Bounds on the magnetization curve of the spin-1 Heisenberg antiferromagnet on the ruby lattice with centred triangles, J = (1/2, 1, 1/4)

Spins 1 sit on the infinite ruby lattice with centred triangles. Its 2D cell has eight sites (A1 to A6, B1, B2), and A6(0,1) is A6 shifted by (0,1) cells. Each cell's 18 bonds form three symmetry classes:
class 1, J₁ = 1/2: A1–A2, A1–A5, A2–A5, A3–A4, A3–A6, A4–A6 (making triangles)
class 2, J₂ = 1: A1–A3, A1–A6(0,1), A2–A3(1,0), A2–A4(0,1), A4–A5, A5–A6(1,0) (making hexagons)
class 3, J₃ = 1/4: A1–B2, A2–B2, A3–B1, A4–B1, A5–B2, A6–B1 (spokes, making three-arm stars)
H = Σ J Sᵢ·Sⱼ − h Σ Sᶻᵢ counts each bond once, with ħ = 1. Bound the ground-state energy per site e at every h ≥ 0, and the field h* at which all spins become polarized.

Decimal bounds and ranges are rounded outwards (lower ends down, upper ends up), and the cone's coefficient of sin²θ up. Gaps come from the rounded bounds.

Let c₁, c₂, c₃ be the mean of ⟨S·S⟩ over each class, and m that of ⟨Sᶻ⟩, which by site letter is m = (3/4)m(A) + (1/4)m(B). Then e = (3/8)c₁ + (3/4)c₂ + (3/16)c₃ − hm. A piece with total spin T has Tᶻ ≤ T, so any rising line under its levels, plotted against T, is an operator inequality in Tᶻ. Averaged over the piece's symmetry copies, it holds for these means in any state. S₁, S₂, … are a piece's spins as listed, and a sum of spins shares its letter with its quantum number.

The bond A1–A2 has levels −2, −1, 1 at T = 0, 1, 2, so c₁ ≥ max[−2, 2m(A) − 2, 4m(A) − 3].
The bond A1–A3 likewise gives c₂ ≥ max[−2, 2m(A) − 2, 4m(A) − 3].
The bond A1–B2 likewise gives c₃ ≥ max[−2, m(A) + m(B) − 2, 2m(A) + 2m(B) − 3].
(a) On the tetrahedron {A1, A2, A5, B2}, T = S₁+S₂+S₃+S₄ gives S₁·S₂ + S₁·S₃ + S₁·S₄ + S₂·S₃ + S₂·S₄ + S₃·S₄ = (1/2)T(T+1) − 4. Its lowest level for each T is −4, −3, −1, 2, 6 at T = 0, 1, 2, 3, 4, and Tᶻ averages to 3m(A) + m(B). So
  3c₁ + 3c₃ ≥ max[−4, 3m(A) + m(B) − 4, 6m(A) + 2m(B) − 5, 9m(A) + 3m(B) − 7, 12m(A) + 4m(B) − 10].
(b) On the triangle {A1, A2, A5}, T = S₁+S₂+S₃ gives S₁·S₂ + S₁·S₃ + S₂·S₃ = (1/2)T(T+1) − 3. Its lowest level for each T is −3, −2, 0, 3 at T = 0, 1, 2, 3, and Tᶻ averages to 3m(A). So
  3c₁ ≥ max[−3, 3m(A) − 3, 6m(A) − 4, 9m(A) − 6].
(c) On the two-arm star {A1, A3, A6(0,1)}, K = S₂+S₃ and T = S₁+K give S₁·K = (1/2)T(T+1) − (1/2)K(K+1) − 1. Its lowest level for each T is −2, −3, −1, 2 at T = 0, 1, 2, 3, and Tᶻ averages to 3m(A). So
  2c₂ ≥ max[−3, 6m(A) − 5, 9m(A) − 7].

Minimizing e under these, with c₁ ≤ 1, c₂ ≤ 1, c₃ ≤ 1, |m(A)| ≤ 1 and |m(B)| ≤ 1, gives a broken line:
h | optimal c₁, c₂, c₃ | optimal m(A), m(B) | e ≥
0 to 1/4 | −1, −3/2, −1/3 | 0, 0 | −25/16
1/4 to 3/4 | −1, −3/2, 0 | 0, 1 | −3/2 − (1/4)h
3/4 to 11/4 | −3/4, −3/2, 1/4 | 1/4, 1 | −87/64 − (7/16)h
11/4 to 13/4 | −2/3, −4/3, 1/3 | 1/3, 1 | −19/16 − (1/2)h
13/4 to 21/4 | −1/3, −1, 1/2 | 1/2, 1 | −25/32 − (5/8)h
21/4 to 23/4 | 0, −1/3, 2/3 | 2/3, 1 | −1/8 − (3/4)h
above 23/4 | 1, 1, 1 | 1, 1 | 21/16 − h
As e is concave in h, and its slope is at least −1, only the corners need proof, each by a positive combination of the inequalities. For example:
  h = 0: e = (3/16)(c₁ + c₃) + (3/16)c₁ + (3/4)c₂ ≥ −1/4 − 3/16 − 9/8 = −25/16
  h = 11/4: e = (9/16)(−m(B)) + (3/4)(c₂ − 2m(A)) + (1/16)(3c₁ + 3c₃ − 6m(A) − 2m(B)) + (3/16)(c₁ − m(A)) ≥ −9/16 − 3/2 − 5/16 − 3/16 = −41/16
  h = 23/4: e = (19/16)(−m(B)) + (3/4)(c₂ − 4m(A)) + (1/16)(3c₁ + 3c₃ − 12m(A) − 4m(B)) + (3/16)(c₁ − 3m(A)) ≥ −19/16 − 9/4 − 5/8 − 3/8 = −71/16

Trial states give upper bounds. In the cone state the spins have azimuth 0° at A1, 90° at A2, 180° at A3, 30° at A4, 210° at A5, 300° at A6, 150° at B1, 240° at B2, advancing by 90° and 240° per cell along the axes, and one polar angle θ. So e ≤ −0.952 sin²θ + (21/16) cos²θ − h cos θ, which is least at cos θ ≈ 0.2208 h, up to 1.
State 1 has all spins up: c₁ = 1, c₂ = 1, c₃ = 1 and m = 1, so e ≤ 21/16 − h.

The pieces are added one at a time below. Gaps are relative to 0.952, the size of the trial energy at h = 0. The last column is what the inequalities allow once e is at most the trial energy, before that is rounded.
h | e ≥ from bonds | with (a) | with (b) | with (c) | e ≤ | gap | m over its saturated value
0 | −2.625 | −2.125 | −1.938 | −1.563 | −0.952 (cone) | 64% | ≤ 0.58
1 | −2.688 | −2.313 | −2.125 | −1.797 | −1.062 (cone) | 77% | ≤ 0.71
2 | −2.938 | −2.563 | −2.375 | −2.235 | −1.393 (cone) | 88% | ≤ 0.82
3 | −3.188 | −2.813 | −2.688 | −2.688 | −1.945 (cone) | 78% | 0.13 to 0.91
4 | −3.625 | −3.375 | −3.282 | −3.282 | −2.718 (cone) | 59% | 0.31 to 0.99
5 | −4.250 | −4.000 | −3.907 | −3.907 | −3.687 (state 1) | 23% | 0.50 to 1.00

Above h = 23/4 the lower bound equals the polarized state's energy, so h* ≤ 23/4. The cone is lower than that state up to h = 4.529. Small tilts εu, with u = 5, −4, −4, 5, −4, −4, 0, 0 on A1, A2, A3, A4, A5, A6, B1, B2 and reversed with each step along the first axis, do better. As Σ(uᵢ − uⱼ)² is 324, 452 and 114 by class, they change a cell's energy by ε²/2 times hΣSᵢuᵢ² − ΣJSᵢSⱼ(uᵢ − uⱼ)² = 114h − 1285/2, which is negative for h < 1285/228. So 5.635 ≤ h* ≤ 5.750.